Contact forces on a line: energy bounds for AAB, AAC and AABC with masses 3 : 2 : 1

Particles on a continuous line, at zero total momentum, have H = Σpᵢ²/2mᵢ − Σgᵢⱼ δ(xᵢ − xⱼ), with ħ = 1, masses m_A = 3, m_B = 2 and m_C = 1, and couplings g_AA = 0, g_AB = 1, g_AC = 2 and g_BC = 1. Like particles are bosons. Bound the bottom E of the spectrum of AAB, AAC and AABC, and test its stability.

Bounds given as decimals are rounded outwards (lower ones down, upper ones up), and decimal values of ε down. Percentages come from the printed numbers.

Pairs. If the kinetic energy is shared out as Σaᵢⱼpᵢⱼ², with pᵢⱼ conjugate to xᵢ − xⱼ, each attractive pair contributes at least −g²/4a. With μ the reduced mass, the naive a = 1/[2μ(N − 1)], for N particles, drops the pairs' overall motion, and Hall and Post's a = (mᵢ + mⱼ)/(2μΣm) does not. Their optimized version also mixes spectators' momenta into each pᵢⱼ (particles are numbered alphabetically). Percentages are gaps to the best upper bound, relative to its size.
For AAB, the attractive pairs AB get a = 5/24 and E ≥ 2 × (−6/5) = −12/5 (88%), or a = 25/96 and E ≥ 2 × (−24/25) = −48/25 (51%). With p₁₃ = (p₁ − p₃)/2 − (33/199)p₂, the shares can be a = 0.3745, rounded down, and E ≥ −1.336 (4.9%).
For AAC, the attractive pairs AC get a = 1/3 and E ≥ 2 × (−3) = −6 (79%), or a = 8/21 and E ≥ 2 × (−21/8) = −21/4 (56%). With p₁₃ = (p₁ − p₃)/2 − (3/62)p₂, the shares can be a = 0.5536, rounded down, and E ≥ −3.613 (7.6%).
For AABC, the attractive pairs AB, AC and BC get a = (5/36, 2/9, 1/4) and E ≥ 2 × (−9/5) + 2 × (−9/2) − 1 = −68/5 (107%), or a = (25/108, 8/27, 1/4) and E ≥ 2 × (−27/25) + 2 × (−27/8) − 1 ≥ −9.910 (51%). With p₁₃ = (p₁ − p₃)/2 + (21/200)p₄, p₁₄ = (p₁ − p₄)/2 + (1/202)p₂ + (11/101)p₃ and p₃₄ = (p₃ − p₄)/2 + (1/244)(p₁ + p₂), the shares can be a = (0.22482, 0.45033, 0.25147), rounded down, and E ≥ −7.660 (17%).

Orderings. Cut space into the orderings of the particles, and split each contact's g into shares y and y′ for the two orderings that meet there. In one ordering, give the particles numbers u that step up by y from left to right. Completing the squares |∂ᵢΨ + 2mᵢuᵢΨ|², with Σmu shifted to 0, absorbs those shares and leaves the energy ε = −2[Σmu² − (Σmu)²/Σm], so E ≥ min ε. One choice is y = g/2. Another is Barta's, 2mᵢuᵢ = −∂ᵢ ln ψ for ψ = exp(−Σκᵢⱼ|xᵢ − xⱼ|) with κ = μg, and then ε is ψ's local energy. Mirror images are counted together.
For AAB, κ = 0 (AA) and 6/5 (AB).
ordering | ε for y = g/2 | 2mu from ψ | its ε
AAB | −3/4 | −6/5, −6/5, 12/5 | −48/25
ABA | −3 | −6/5, 0, 6/5 | −12/25
Halving is limited by ABA, where u = (0, 1/2, 1) and E ≥ −2[7/2 − 4²/8] = −3 (135%). Barta's choice is limited by AAB, and gives E ≥ −48/25 (51%).
For AAC, κ = 0 (AA) and 3/2 (AC).
ordering | ε for y = g/2 | 2mu from ψ | its ε
AAC | −12/7 | −3/2, −3/2, 3 | −21/4
ACA | −12 | −3/2, 0, 3/2 | −3/4
Halving is limited by ACA, where u = (0, 1, 2) and E ≥ −2[13 − 7²/7] = −12 (257%). Barta's choice is limited by AAC, and gives E ≥ −21/4 (56%).
For AABC, κ = 0 (AA), 6/5 (AB), 3/2 (AC) and 2/3 (BC).
ordering | ε for y = g/2 | 2mu from ψ | its ε
AABC | −19/9 | −27/10, −27/10, 26/15, 11/3 | −9.904
AACB | −67/9 | −27/10, −27/10, 7/3, 46/15 | −7.504
ABAC | −7 | −27/10, −2/3, −3/10, 11/3 | −8.064
ABCA | −115/9 | −27/10, −2/3, 2/3, 27/10 | −2.764
ACAB | −19 | −27/10, −2/3, 3/10, 46/15 | −3.804
BAAC | −3 | −46/15, −3/10, −3/10, 11/3 | −9.104
Halving is limited by ACAB, where u = (0, 1, 2, 5/2) and E ≥ −2[51/2 − 12²/9] = −19 (190%). Barta's choice is limited by AABC, and gives E ≥ −9.904 (51%).

Best shares. Maximizing min ε, with y + y′ ≥ g at each contact, is a convex problem, whose solution is rounded here. The last column compares its multipliers with the orderings' probabilities in the best one-term trial state, each rounded so that they add up to 1. For AAB:
ordering | y | ε | probability
AAB | 0, 0.67 | −1.347 | 0.667 / 0.577
ABA | 0.33, 0.33 | −1.307 | 0.333 / 0.423
So E ≥ −1.347, and with six decimals in y, E ≥ −1.334 (4.7%, 0.05 s).
For AAC:
ordering | y | ε | probability
AAC | 0, 1.45 | −3.605 | 0.726 / 0.609
ACA | 0.55, 0.55 | −3.630 | 0.274 / 0.391
So E ≥ −3.630, and with six decimals in y, E ≥ −3.612 (7.6%, 0.01 s).
For AABC:
ordering | y | ε | probability
AABC | 0, 0.73, 1.16 | −6.782 | 0.161 / 0.132
AACB | 0, 1.4, −0.16 | −6.725 | 0.150 / 0.141
ABAC | 0.35, 0.27, 1.47 | −6.728 | 0.189 / 0.176
ABCA | 0.42, 0.5, 0.53 | −6.718 | 0.129 / 0.176
ACAB | 0.4, 0.6, 0.58 | −6.743 | 0.154 / 0.188
BAAC | 0.65, 0, 1.6 | −6.790 | 0.217 / 0.187
So E ≥ −6.790, and with six decimals in y, E ≥ −6.751 (2.9%, 0.03 s).

Upper bounds. The state exp(−Σ c × gap between neighbours) is continuous if each rate c depends only on the two groups that the gap separates, and an ordering then has weight Π1/c, as does its mirror image.
For AAB, ψ has c = 6/5 (A|AB) and 12/5 (B|AA), and the weighted mean of its ε gives E ≤ −6/5. Rates (1.5, 2.2) give −1.259, and a sum of six such terms gives −1.274 (0.3 s).
For AAC, ψ has c = 3/2 (A|AC) and 3 (C|AA), and the weighted mean of its ε gives E ≤ −3. Rates (2.1, 2.7) give −3.296, and a sum of six such terms gives −3.358 (0.2 s).
For AABC, ψ has c = 27/10 (A|ABC), 46/15 (B|AAC), 11/3 (C|AAB), 27/5 (AA|BC) and 101/30 (AB|AC), and the weighted mean of its unrounded ε gives E ≤ −6.228. Rates (3.3, 3.1, 3.3, 5.2, 3.9) give −6.497, and a sum of six such terms gives −6.563 (1.8 s).

Result. The same method bounds the fragments, whose energies are the break-up thresholds. For AAB, −1.334 ≤ E ≤ −1.274. The thresholds obey E(AB) ≥ −3/5 and E(AA) ≥ 0, so AAB is stable by at least 0.67. For AAC, −3.612 ≤ E ≤ −3.358. The thresholds obey E(AC) ≥ −3/2 and E(AA) ≥ 0, so AAC is stable by at least 1.8. For AABC, −6.751 ≤ E ≤ −6.563. The thresholds obey E(AAC) ≥ −3.612, E(ABC) ≥ −3.111, E(AC) + E(AB) ≥ −2.100 and E(AAB) ≥ −1.334, and the rest are no lower than the last, so AABC is stable by at least 2.9.